Conserved strings in an Ising model with transverse fields on some sites on a graph of five sites and seven bonds

Each site has a spin ½ with Pauli matrices X, Y, Z, and a string is a product of these. Find the lowest eigenvalue E₀, and the next, of
  (a) H = −Z₁Z₂ − Z₁Z₃ − Z₁Z₄ − Z₂Z₃ − Z₂Z₄ − Z₃Z₄ − Z₄Z₅ − 2X₁
  (b) H = 4Z₁Z₂ + 4Z₁Z₃ + 3Z₁Z₄ + 4Z₂Z₃ + 3Z₂Z₄ + 3Z₃Z₄ + 4Z₄Z₅ − 2X₂
  (c) H = Z₁Z₂ + Z₁Z₃ − Z₁Z₄ + Z₂Z₃ − Z₂Z₄ − Z₃Z₄ − Z₄Z₅ − 4X₃
  (d) H = −3Z₁Z₂ − 3Z₁Z₃ + 2Z₁Z₄ − 3Z₂Z₃ + 2Z₂Z₄ + 2Z₃Z₄ + 2Z₄Z₅ − 2X₂

Lower bounds are rounded down. Percentages come from the rounded numbers as printed.

(a) A sum Σ aP of mutually anticommuting strings squares to Σ a², so it is at least −√(Σ a²). Splitting the terms into such groups,
  −2X₁ − Z₁Z₂ ≥ −√(4 + 1) = −√5
  −Z₁Z₃ − Z₂Z₃ − Z₁Z₄ − Z₂Z₄ − Z₃Z₄ − Z₄Z₅ ≥ −6 (term by term)
and E₀ ≥ −6 − √5 ≥ −8.2361.

The independent strings q₁ = Z₂Z₃, q₂ = Z₂Z₄ and q₃ = Z₄Z₅ commute with each other and with every term, so each can be set to ±1. Since Z₁Z₃ = q₁·Z₁Z₂, Z₁Z₄ = q₂·Z₁Z₂, Z₂Z₃ = q₁, Z₂Z₄ = q₂, Z₃Z₄ = q₁q₂, Z₄Z₅ = q₃,
  H = −q₁ − q₂ − q₁q₂ − q₃ + (−1 − q₁ − q₂)Z₁Z₂ − 2X₁.
Here Z₁Z₂ and X₁ anticommute. In a sector their sum is traceless, and gives a square root with either sign.

Each row is a sector. Its lowest level is the constant, if any, minus the length of each vector of coefficients.
q₁ q₂ q₃ | constant | coefficients of Z₁Z₂, X₁ | lowest level
+ + + | −4 | (−3, −2) | −4 − √13 ≈ −7.606
+ + − | −2 | (−3, −2) | −2 − √13 ≈ −5.606
+ − + | 0 | (−1, −2) | −√5 ≈ −2.236
+ − − | 2 | (−1, −2) | 2 − √5 ≈ −0.236
− + + | 0 | (−1, −2) | −√5 ≈ −2.236
− + − | 2 | (−1, −2) | 2 − √5 ≈ −0.236
− − + | 0 | (1, −2) | −√5 ≈ −2.236
− − − | 2 | (1, −2) | 2 − √5 ≈ −0.236

Each choice of the q's and of the roots' signs holds two states. So E₀ = −4 − √13 ≈ −7.6056, with two states. The next level is −2 − √13, and the gap is 2. The first bound was 8.3% too low.

(b) Grouping the terms,
  −2X₂ + 4Z₁Z₂ ≥ −√(4 + 16) = −2√5
  4Z₁Z₃ + 4Z₂Z₃ + 3Z₁Z₄ + 3Z₂Z₄ + 3Z₃Z₄ + 4Z₄Z₅ ≥ −21 (term by term)
and E₀ ≥ −21 − 2√5 ≥ −25.4722.

The independent strings q₁ = Z₁Z₃, q₂ = Z₁Z₄ and q₃ = Z₄Z₅ commute with each other and with every term, so each can be set to ±1. Since Z₂Z₃ = q₁·Z₁Z₂, Z₂Z₄ = q₂·Z₁Z₂, Z₁Z₃ = q₁, Z₁Z₄ = q₂, Z₃Z₄ = q₁q₂, Z₄Z₅ = q₃,
  H = 4q₁ + 3q₂ + 3q₁q₂ + 4q₃ + (4 + 4q₁ + 3q₂)Z₁Z₂ − 2X₂.
Here Z₁Z₂ and X₂ anticommute. In a sector their sum is traceless, and gives a square root with either sign.

q₁ q₂ q₃ | constant | coefficients of Z₁Z₂, X₂ | lowest level
+ + + | 14 | (11, −2) | 14 − 5√5 ≈ 2.820
+ + − | 6 | (11, −2) | 6 − 5√5 ≈ −5.180
+ − + | 2 | (5, −2) | 2 − √29 ≈ −3.385
+ − − | −6 | (5, −2) | −6 − √29 ≈ −11.385
− + + | 0 | (3, −2) | −√13 ≈ −3.606
− + − | −8 | (3, −2) | −8 − √13 ≈ −11.606
− − + | 0 | (−3, −2) | −√13 ≈ −3.606
− − − | −8 | (−3, −2) | −8 − √13 ≈ −11.606

Each choice of the q's and of the roots' signs holds two states. So E₀ = −8 − √13 ≈ −11.6056, with four states. The next level is −6 − √29, and the gap is 2 + √13 − √29 ≈ 0.2204. The first bound was 119% too low.

(c) Grouping the terms,
  −4X₃ + Z₁Z₃ ≥ −√(16 + 1) = −√17
  Z₁Z₂ + Z₂Z₃ − Z₁Z₄ − Z₂Z₄ − Z₃Z₄ − Z₄Z₅ ≥ −6 (term by term)
and E₀ ≥ −6 − √17 ≥ −10.1232.

The independent strings q₁ = Z₁Z₂, q₂ = Z₁Z₄ and q₃ = Z₄Z₅ commute with each other and with every term, so each can be set to ±1. Since Z₂Z₃ = q₁·Z₁Z₃, Z₃Z₄ = q₂·Z₁Z₃, Z₁Z₂ = q₁, Z₁Z₄ = q₂, Z₂Z₄ = q₁q₂, Z₄Z₅ = q₃,
  H = q₁ − q₂ − q₁q₂ − q₃ + (1 + q₁ − q₂)Z₁Z₃ − 4X₃.
Here Z₁Z₃ and X₃ anticommute. In a sector their sum is traceless, and gives a square root with either sign.

q₁ q₂ q₃ | constant | coefficients of Z₁Z₃, X₃ | lowest level
+ + + | −2 | (1, −4) | −2 − √17 ≈ −6.123
+ + − | 0 | (1, −4) | −√17 ≈ −4.123
+ − + | 2 | (3, −4) | −3
+ − − | 4 | (3, −4) | −1
− + + | −2 | (−1, −4) | −2 − √17 ≈ −6.123
− + − | 0 | (−1, −4) | −√17 ≈ −4.123
− − + | −2 | (1, −4) | −2 − √17 ≈ −6.123
− − − | 0 | (1, −4) | −√17 ≈ −4.123

Each choice of the q's and of the roots' signs holds two states. So E₀ = −2 − √17 ≈ −6.1231, with six states. The next level is −√17, and the gap is 2. The first bound was 65% too low.

(d) Grouping the terms,
  −2X₂ − 3Z₁Z₂ ≥ −√(4 + 9) = −√13
  −3Z₁Z₃ − 3Z₂Z₃ + 2Z₁Z₄ + 2Z₂Z₄ + 2Z₃Z₄ + 2Z₄Z₅ ≥ −14 (term by term)
and E₀ ≥ −14 − √13 ≥ −17.6056.

The independent strings q₁ = Z₁Z₃, q₂ = Z₁Z₄ and q₃ = Z₄Z₅ commute with each other and with every term, so each can be set to ±1. Since Z₂Z₃ = q₁·Z₁Z₂, Z₂Z₄ = q₂·Z₁Z₂, Z₁Z₃ = q₁, Z₁Z₄ = q₂, Z₃Z₄ = q₁q₂, Z₄Z₅ = q₃,
  H = −3q₁ + 2q₂ + 2q₁q₂ + 2q₃ + (−3 − 3q₁ + 2q₂)Z₁Z₂ − 2X₂.
Here Z₁Z₂ and X₂ anticommute. In a sector their sum is traceless, and gives a square root with either sign.

q₁ q₂ q₃ | constant | coefficients of Z₁Z₂, X₂ | lowest level
+ + + | 3 | (−4, −2) | 3 − 2√5 ≈ −1.472
+ + − | −1 | (−4, −2) | −1 − 2√5 ≈ −5.472
+ − + | −5 | (−8, −2) | −5 − 2√17 ≈ −13.246
+ − − | −9 | (−8, −2) | −9 − 2√17 ≈ −17.246
− + + | 5 | (2, −2) | 5 − 2√2 ≈ 2.172
− + − | 1 | (2, −2) | 1 − 2√2 ≈ −1.828
− − + | 5 | (−2, −2) | 5 − 2√2 ≈ 2.172
− − − | 1 | (−2, −2) | 1 − 2√2 ≈ −1.828

Each choice of the q's and of the roots' signs holds two states. So E₀ = −9 − 2√17 ≈ −17.2462, with two states. The next level is −5 − 2√17, and the gap is 4. The first bound was 2.1% too low.